The Hartree–Fock weight in BeB, from energy moments

BeB has a bond of 1.96 Å, with z pointing from Be to B. Ĥ is the Coulomb Hamiltonian of 5 electrons (4 more are frozen) in 8 orbitals: 3σ² 4σ² 1π¹ of Hartree–Fock (ROHF) in cc-pVTZ, and the 5 virtual combinations closest to the ANO-RCC-MB space. Its rounded integrals define a finite-basis problem, not the continuum one. Energies are in mEh, with totals counted from E(ROHF) = −39.094 Eh. The spin-averaged Fock levels are 3σ −557 (67% on B), 4σ −285 (51% on Be), 1π −103/31, 5σ 16 (60% on Be), 2π 150/185 and 6σ 429 (55% on Be). Percentages are uncertified weights of orbitals on atoms and, below, of vectors in excitations i → a of the ROHF determinant (only the largest are listed).

ψ is the lowest of 252 ²B₁ states (in C₂v), with energy E₀. Bound w = |⟨Φ|ψ⟩|², for the ROHF determinant Φ, from its Lanczos coefficients a_k (diagonal) and b_k, which encode its energy moments, and a sharp floor under the second level. Bounds are rounded outwards. Widths are taken from the printed bounds; other table entries, intermediate steps and diagnostics use unrounded values.

As exceptions, (V/D)², the share of the variance and the share of the slack come from the printed numbers.

The second ²B₁ level (80% 4σ → 5σ), rounded down, is β = −25. A verified Cholesky factorization of Ĥ − β plus a rank-one term proves that only ψ lies below it (this step needs the whole matrix, and is not timed below). So w is Φ's whole weight below −25. These are the heaviest excitations in ψ, each with the norm V and mean energy D of its part of ĤΦ, and the first-order weight (V/D)² (all uncertified):
excitation | coupling V | energy D | (V/D)² | weight in ψ
4σ² → 5σ² | 96 | 206 | 0.22 | 0.10
4σ 1π → 5σ 2π | 74 | 384 | 0.037 | 0.021
3σ 4σ → 1π 2π | 79 | 601 | 0.017 | 0.017
4σ → 5σ | 9 | 29 | 0.096 | 0.015
4σ² → 1π² | 31 | 163 | 0.036 | 0.014

Their V² make up 45% of the variance, b₁² = 221.36². As the mean a₁ = 0 lies above β = −25, two moments allow w = 0. Next, a₂ = 673.07, so the Ritz values are 336.535 ∓ √(336.535² + 221.36²) = −66.28 and 739.35. As E₀ is below the first, averaging (Ĥ − 739.35)² in Φ gives w ≤ (221.36² + 739.35²)/805.63² ≈ 0.918 (Gauss). For the other side, the pivots of the Lanczos matrix minus β start from d₁ = 25, with d₂ = 673.07 + 25 − 221.36²/25 = −1261.9. Closing the chain with a* = β + b₂²/d₂ = −25 + 452.40²/(−1261.9) = −187.2 makes β an eigenvalue, with the levels −401.9, −25 and 912.8 (Gauss–Radau) and the lowest eigenvector (1, −1.8157, 3.8252). No spectrum with these moments has less weight below β (Chebyshev–Markov–Stieltjes), so w ≥ 1/(1 + 1.8157² + 3.8252²) ≈ 0.052.

Repeating this for 10 steps (0.8 ms to find a_k and b_k), the lowest levels also enclose E₀ (Lehmann, Ritz). The last column uses the uncertified w = 0.7775:
k | a_k | b_k | d_k | a* | E₀ ≥ | E₀ ≤ | w ≥ | w ≤ | width/(1 − w)
1 | 0 | 221 | 25 | 1935 | none | 0 | 0 | 1 | 4.5
2 | 673 | 452 | −1262 | −187 | −402.0 | −66.2 | 0.052 | 0.918 | 3.9
3 | 1131 | 645 | 1318 | 291 | −164.1 | −83.3 | 0.256 | 0.861 | 2.7
4 | 1498 | 740 | 1207 | 429 | −115.6 | −89.2 | 0.495 | 0.830 | 1.5
5 | 1359 | 669 | 930 | 457 | −102.2 | −92.0 | 0.639 | 0.810 | 0.77
6 | 1305 | 745 | 848 | 629 | −98.2 | −93.3 | 0.700 | 0.798 | 0.44
7 | 1644 | 733 | 1014 | 505 | −96.1 | −93.9 | 0.740 | 0.790 | 0.22
8 | 1384 | 610 | 878 | 399 | −95.09 | −94.24 | 0.762 | 0.785 | 0.10
9 | 1185 | 572 | 786 | 391 | −94.70 | −94.36 | 0.7731 | 0.7827 | 0.043
10 | 1025 | 660 | 634 | 662 | −94.59 | −94.41 | 0.7760 | 0.7816 | 0.025

At k = 3, 86% of the slack is in the lower bound, whose spectrum puts 0.66 at −25. The true second level has 0.012, and the heaviest excited levels have 0.070 at 103 (40% 4σ² → 5σ²), 0.021 at 277 (14% 4σ² 1π → 5σ² 2π) and 0.017 at 351 (28% 3σ 4σ → 1π 2π), uncertified. Lowering β to −60 or −81 would leave w ≥ 0.035 or 0. Knowing E₀ = −94.55 would give Gordon's w ≤ 1/(1 + (94.55/221.36)²) ≈ 0.846, and then [0.508, 0.808] at k = 2, [0.684, 0.794] at k = 3 and [0.738, 0.786] at k = 4.

Varying Be–B, with new orbitals each time:
Be–B | b₁ | a₂ | b₂ | β | w ≥ (Cantelli) | w at k = 2 | w later | heaviest excitation
1.70 Å | 232 | 778 | 524 | −33 | none | [0.022, 0.930] | [0.7515, 0.7549] at k = 13 | 12% 4σ² → 5σ²
1.96 Å | 221 | 673 | 452 | −25 | none | [0.052, 0.918] | [0.7769, 0.7804] at k = 11 | 10% 4σ² → 5σ²
2.30 Å | 203 | 566 | 352 | −9 | none | [0.148, 0.907] | [0.7901, 0.7931] at k = 11 | 6.6% 4σ² → 5σ²
2.60 Å | 194 | 513 | 286 | 2 | 0.0001 | [0.263, 0.899] | [0.8212, 0.8242] at k = 10 | 3.9% 4σ² → 5σ²
3.10 Å | 189 | 471 | 234 | 17 | 0.008 | [0.418, 0.891] | [0.8454, 0.8498] at k = 6 | 3.2% 4σ² → 2π²

So w rises at each step from 1.70 Å to 3.10 Å.